Checking a proposed bound for an Ising–XXZ model on a graph of five sites and six bonds

Each site has a spin ½ with Pauli matrices X, Y, Z, and a string is a product of these. A bound on the lowest eigenvalue E₀ is claimed by adding the numbered lines. Is the proof sound, and is the claim true?
  (a) H = Z₁Z₂ + Z₁Z₃ + Z₂Z₃ + Z₂Z₄ + Z₃Z₄ + Z₃Z₅ + X₃X₄ + Y₃Y₄ + X₁X₂ + Y₁Y₂
    (1) Z₂Z₃ + Z₂Z₄ + Z₃Z₄ ≥ −1, as the strings commute, and their product keeps the three terms from all being negative
    (2) X₁X₂ ≥ −1
    (3) Z₁Z₂ ≥ −1
    (4) Y₁Y₂ ≥ −1
    (5) Z₁Z₃ + X₃X₄ ≥ −1, as when one string is ±1 the rest have mean 0
    (6) Y₃Y₄ + Z₃Z₅ ≥ −1, as when one string is ±1 the rest have mean 0
    Claim: E₀ ≥ −6
  (b) H = −3Z₁Z₂ − 2Z₁Z₃ − 2Z₂Z₃ − 3Z₂Z₄ − 2Z₃Z₄ − 3Z₃Z₅ + X₂X₃ + Y₂Y₃
    (1) −2Z₂Z₃ + X₂X₃ + Y₂Y₃ ≥ −2, as one term is frustrated
    (2) −3Z₁Z₂ ≥ −3
    (3) −2Z₁Z₃ ≥ −2
    (4) −3Z₂Z₄ ≥ −3
    (5) −2Z₃Z₄ ≥ −2
    (6) −3Z₃Z₅ ≥ −3
    Claim: E₀ ≥ −15
  (c) H = 4Z₁Z₂ + 4Z₁Z₃ + 3Z₂Z₃ + 4Z₂Z₄ + 4Z₃Z₄ + Z₃Z₅ + 4X₂X₄ + 4Y₂Y₄ + 2X₁X₃ + 2Y₁Y₃
    (1) 3Z₂Z₃ + 4Z₂Z₄ + 4Z₃Z₄ ≥ −5, as one term is frustrated
    (2) 4Z₁Z₂ + 4X₂X₄ + 4Y₂Y₄ ≥ −4√3, as these anticommute
    (3) 2X₁X₃ ≥ −2
    (4) 4Z₁Z₃ ≥ −4
    (5) 2Y₁Y₃ + Z₃Z₅ ≥ −√5, as these anticommute
    Claim: E₀ ≥ −11 − 4√3 − √5
  (d) H = −3Z₁Z₂ − 3Z₁Z₃ − 3Z₂Z₃ − 2Z₂Z₄ − Z₃Z₄ − 2Z₃Z₅ + 2X₂X₄ + 2Y₂Y₄ + 2X₃X₅ + 2Y₃Y₅
    (1) −2Z₂Z₄ + 2X₂X₄ + 2Y₂Y₄ ≥ −2, as one term is frustrated
    (2) −2Z₃Z₅ + 2X₃X₅ + 2Y₃Y₅ ≥ −2, as one term is frustrated
    (3) −3Z₁Z₂ ≥ −3
    (4) −3Z₁Z₃ ≥ −3
    (5) −3Z₂Z₃ ≥ −3
    (6) −Z₃Z₄ ≥ −1
    Claim: E₀ ≥ −14

Proved bounds are rounded outwards (lower ones down, upper ones up). Percentages come from the rounded numbers as printed.

(a) Line by line:
(1) (Z₂Z₃)(Z₂Z₄) = Z₃Z₄, so when the first two terms are negative the third is positive. The cheapest term to give up leaves −1.
(2) (X₁X₂)² = 1, so the minimum is −1.
(3) (Z₁Z₂)² = 1, so the minimum is −1.
(4) (Y₁Y₂)² = 1, so the minimum is −1.
(5) (Z₁Z₃ + X₃X₄)² = 2, so the minimum is −√2, not −1. It is reached where no one string is ±1.
(6) (Y₃Y₄ + Z₃Z₅)² = 2, so the minimum is −√2, not −1. It is reached where no one string is ±1.
The left sides add up to H. With lines (5) and (6) corrected, the argument proves only E₀ ≥ −1 − 1 − 1 − 1 − √2 − √2 = −4 − 2√2 ≥ −6.8285, against the claimed −6.

For an upper bound, start from the uniform mixture with Z₁Z₂ = Y₁Y₂ = X₃X₄ = Z₃Z₄ = −1. With c = cos θ and s = sin θ, U = exp(iθG/2) has U†PU = cP + i·sPG if P anticommutes with G. Apply U in turn for
  G = Y₃X₄Z₅, c₁ = 15/17, s₁ = 8/17
  G = Y₁X₂Z₄, c₂ = 24/25, s₂ = −7/25
Only products of the fixed strings have nonzero means in the starting state, so ⟨Z₁Z₂⟩ = ⟨Z₃Z₄⟩ = −1, ⟨Z₁Z₃⟩ = ⟨Z₂Z₄⟩ = s₂ = −7/25, ⟨Z₂Z₃⟩ = −s₂ = 7/25, ⟨Z₃Z₅⟩ = −s₁ = −8/17, ⟨X₃X₄⟩ = ⟨Y₃Y₄⟩ = −c₁c₂ = −72/85, ⟨X₁X₂⟩ = ⟨Y₁Y₂⟩ = −c₂ = −24/25. This gives ⟨H⟩ = −1 − 7/25 + 7/25 − 7/25 − 1 − 8/17 − 72/85 − 72/85 − 24/25 − 24/25 = −541/85 ≤ −6.3647. That is below the claimed bound, so the claim is false.

Hence −6.8285 ≤ E₀ ≤ −6.3647, a gap of 7.3% of the trial energy's depth below the spectrum's mean (at 0). Numerically (uncertified) E₀ ≈ −6.3778, so the lower bound has 97% of the slack.

(b) Line by line:
(1) (−Z₂Z₃)(X₂X₃) = Y₂Y₃, so when the first two terms are negative the third is positive. The cheapest term to give up leaves −2.
(2) (−3Z₁Z₂)² = 9, so the minimum is −3.
(3) (−2Z₁Z₃)² = 4, so the minimum is −2.
(4) (−3Z₂Z₄)² = 9, so the minimum is −3.
(5) (−2Z₃Z₄)² = 4, so the minimum is −2.
(6) (−3Z₃Z₅)² = 9, so the minimum is −3.
The left sides add up to H. So the proof is sound, and E₀ ≥ −15.

For an upper bound, take the uniform mixture with Z₁Z₂ = Z₁Z₃ = Z₂Z₄ = Z₃Z₅ = 1. Only products of the fixed strings have nonzero means, so ⟨Z₂Z₃⟩ = ⟨Z₃Z₄⟩ = 1, ⟨X₂X₃⟩ = ⟨Y₂Y₃⟩ = 0. This gives ⟨H⟩ = −3 − 2 − 2 − 3 − 2 − 3 = −15. The bounds meet, so E₀ = −15.

(c) Line by line:
(1) (Z₂Z₃)(Z₂Z₄) = Z₃Z₄, so when the first two terms are negative the third is positive. The cheapest term to give up leaves −5.
(2) X₂X₄ and Y₂Y₄ commute, and leave the cross term 2(4X₂X₄)(4Y₂Y₄) = −32Z₂Z₄. The square is 48 − 32Z₂Z₄, so the minimum is −4√5, not −4√3.
(3) (2X₁X₃)² = 4, so the minimum is −2.
(4) (4Z₁Z₃)² = 16, so the minimum is −4.
(5) (2Y₁Y₃ + Z₃Z₅)² = 5, so the minimum is −√5.
The left sides add up to H. With line (2) corrected, the argument proves only E₀ ≥ −5 − 4√5 − 2 − 4 − √5 = −11 − 5√5 ≥ −22.1804, against the claimed −11 − 4√3 − √5 ≈ −20.1643.

For an upper bound, start from the uniform mixture with X₁X₃ = Z₁Z₃ = X₂X₄ = Y₂Y₄ = −1. Apply U for
  G = Y₁Z₂X₃, c₁ = 12/13, s₁ = 5/13
Then ⟨Z₁Z₂⟩ = ⟨Z₃Z₄⟩ = −s₁ = −5/13, ⟨Z₁Z₃⟩ = ⟨Z₂Z₄⟩ = −1, ⟨Z₂Z₃⟩ = s₁ = 5/13, ⟨Z₃Z₅⟩ = 0, ⟨X₂X₄⟩ = ⟨Y₂Y₄⟩ = ⟨X₁X₃⟩ = ⟨Y₁Y₃⟩ = −c₁ = −12/13. This gives ⟨H⟩ = 4·(−5/13) + 4·(−1) + 3·(5/13) + 4·(−1) + 4·(−5/13) + 4·(−12/13) + 4·(−12/13) + 2·(−12/13) + 2·(−12/13) = −21. That is below the claimed bound, so the claim is false.

Hence −22.1804 ≤ E₀ ≤ −21, a gap of 5.6% of the trial energy's depth below the spectrum's mean (at 0). Numerically E₀ ≈ −21.1424, so the lower bound has 88% of the slack.

(d) Line by line:
(1) (−Z₂Z₄)(X₂X₄) = Y₂Y₄, so when the first two terms are negative the third is positive. The cheapest term to give up leaves −2.
(2) (−Z₃Z₅)(X₃X₅) = Y₃Y₅, so when the first two terms are negative the third is positive. The cheapest term to give up leaves −2.
(3) (−3Z₁Z₂)² = 9, so the minimum is −3.
(4) (−3Z₁Z₃)² = 9, so the minimum is −3.
(5) (−3Z₂Z₃)² = 9, so the minimum is −3.
(6) (−Z₃Z₄)² = 1, so the minimum is −1.
The left sides add up to H. So the proof is sound, and E₀ ≥ −14.

For an upper bound, take the uniform mixture with Z₁Z₂ = Z₁Z₃ = Z₂Z₄ = Z₃Z₅ = 1. Then ⟨Z₂Z₃⟩ = ⟨Z₃Z₄⟩ = 1, ⟨X₂X₄⟩ = ⟨Y₂Y₄⟩ = ⟨X₃X₅⟩ = ⟨Y₃Y₅⟩ = 0. This gives ⟨H⟩ = −3 − 3 − 3 − 2 − 1 − 2 = −14. The bounds meet, so E₀ = −14.